Charge transfer with four strictly correlated electrons on 7 sites of a simple cubic lattice

A finite lattice model has four electrons, at most one per site. The sites are A (0,0,0), B (0,1,0), C (0,2,0), D (2,0,0), E (3,0,0), F (3,1,0), G (2,0,1). The Coulomb pair energy 120/r is rounded to w = 120, 85, 69, 60, 54, 49, 42, 40, 38, 33 at squared distances r² = 1, 2, 3, 4, 5, 6, 8, 9, 10, 13. For 0 ≤ x ≤ 0.7 the mean occupations are ρ = A 0.6, B 0.9, C 1 − x, D 0.4, E 0.4, F 0.4, G 0.3 + x. A plan is a mixture of configurations (lists of occupied sites) with these means, and V(x) is the least mean repulsion of any plan.

The pair energies are
    B   C  D   E   F   G
A 120  60 60  40  38  54
B     120 54  38  40  49
C         42  33  38  40
D            120  85 120
E                120  85
F                     69

Lower bounds. For a potential u on the sites, let c be the least of repulsion minus summed u over the 35 configurations. Averaging over a plan gives V(x) ≥ c + Σ u_i ρ_i(x), a line of slope u_G − u_C. Each u below is optimal at the stated x, and a configuration that attains c is in brackets.
1. At x = 0, u = (77, 134, 63, 54, 9, 0, 31) has c = 456 − 328 = 128 (ABCD) and Σuρ = 264.3 − 32x, so V ≥ 392.3 − 32x.
2. At x = 0.7, u = (29, 82, 8, 76, 16, 0, 49) has c = 397 − 187 = 210 (ABDF) and Σuρ = 150.7 + 41x, so V ≥ 360.7 + 41x.
3. Lines 1 and 2 cross at x ≈ 0.43, where u = (80, 133, 59, 76, 16, 0, 49) has c = 456 − 348 = 108 (ABCD) and Σuρ = 278.2 − 10x, so V ≥ 386.2 − 10x.
4. Lines 1 and 3 cross at x ≈ 0.28, where u = (77, 133, 59, 58, 13, 0, 31) has c = 456 − 327 = 129 (ABCD) and Σuρ = 262.6 − 28x, so V ≥ 391.6 − 28x.
5. Lines 1 and 4 cross at x ≈ 0.18, where u = (77, 133, 62, 55, 10, 0, 31) has c = 456 − 327 = 129 (ABCD) and Σuρ = 263.2 − 31x, so V ≥ 392.2 − 31x.

Upper bounds. At both ends, and wherever the highest line changes, a plan attains it:
x = 0: 0.3 ABCE + 0.2 ABCD + 0.2 BCDF + 0.1 ACFG + 0.1 BCEG + 0.1 BCFG costs 0.3·411 + 0.2·456 + 0.2·379 + 0.1·299 + 0.1·365 + 0.1·356 = 392.3.
Lines 1 and 5, x = 0.1: 0.2 ABCD + 0.2 ABCE + 0.2 BCDF + 0.2 BCEG + 0.1 ABFG + 0.1 ACFG costs 0.2·456 + 0.2·411 + 0.2·379 + 0.2·365 + 0.1·370 + 0.1·299 = 389.1.
Lines 5 and 4, x = 0.6/3 = 0.2: 0.3 BCEG + 0.2 ABCD + 0.2 ABFG + 0.1 ABCE + 0.1 ACDF + 0.1 BCDF costs 0.3·365 + 0.2·456 + 0.2·370 + 0.1·411 + 0.1·323 + 0.1·379 = 386.
Lines 4 and 3, x = 5.4/18 = 0.3: 0.4 BCEG + 0.2 ABCD + 0.2 ABFG + 0.1 ABDF + 0.1 ACDF costs 0.4·365 + 0.2·456 + 0.2·370 + 0.1·397 + 0.1·323 = 383.2.
Lines 3 and 2, x = 25.5/51 = 0.5: 0.2 ABEG + 0.2 ABFG + 0.2 BCDG + 0.2 BCEG + 0.1 ABDF + 0.1 ACDF costs 0.2·386 + 0.2·370 + 0.2·425 + 0.2·365 + 0.1·397 + 0.1·323 = 381.2.
x = 0.7: 0.3 ABEG + 0.2 ABFG + 0.2 BCDG + 0.2 BDFG + 0.1 ACEG costs 0.3·386 + 0.2·370 + 0.2·425 + 0.2·417 + 0.1·312 = 389.4.
Mixing neighbouring plans attains it in between, so V is exact throughout. Its greatest sag below its end-to-end chord is 9.03, and relative to that the largest gap was 38% with 2 lines, 4.5% with 3 and 0.83% with 4.

At a kink two potentials are optimal, so their difference stops a combination of counts n from fluctuating:
x | slope | in every optimal plan
0.1 | −32 → −31 | n(DE) − n(BC) = −1
0.2 | −31 → −28 | n(DE) − n(C) = 0
0.3 | −28 → −10 | 6n(DG) + n(AE) = 7
0.5 | −10 → 41 | n(ABC) = 2
For any bias b between −10 and 41, V(x) − bx is least at x = 0.5.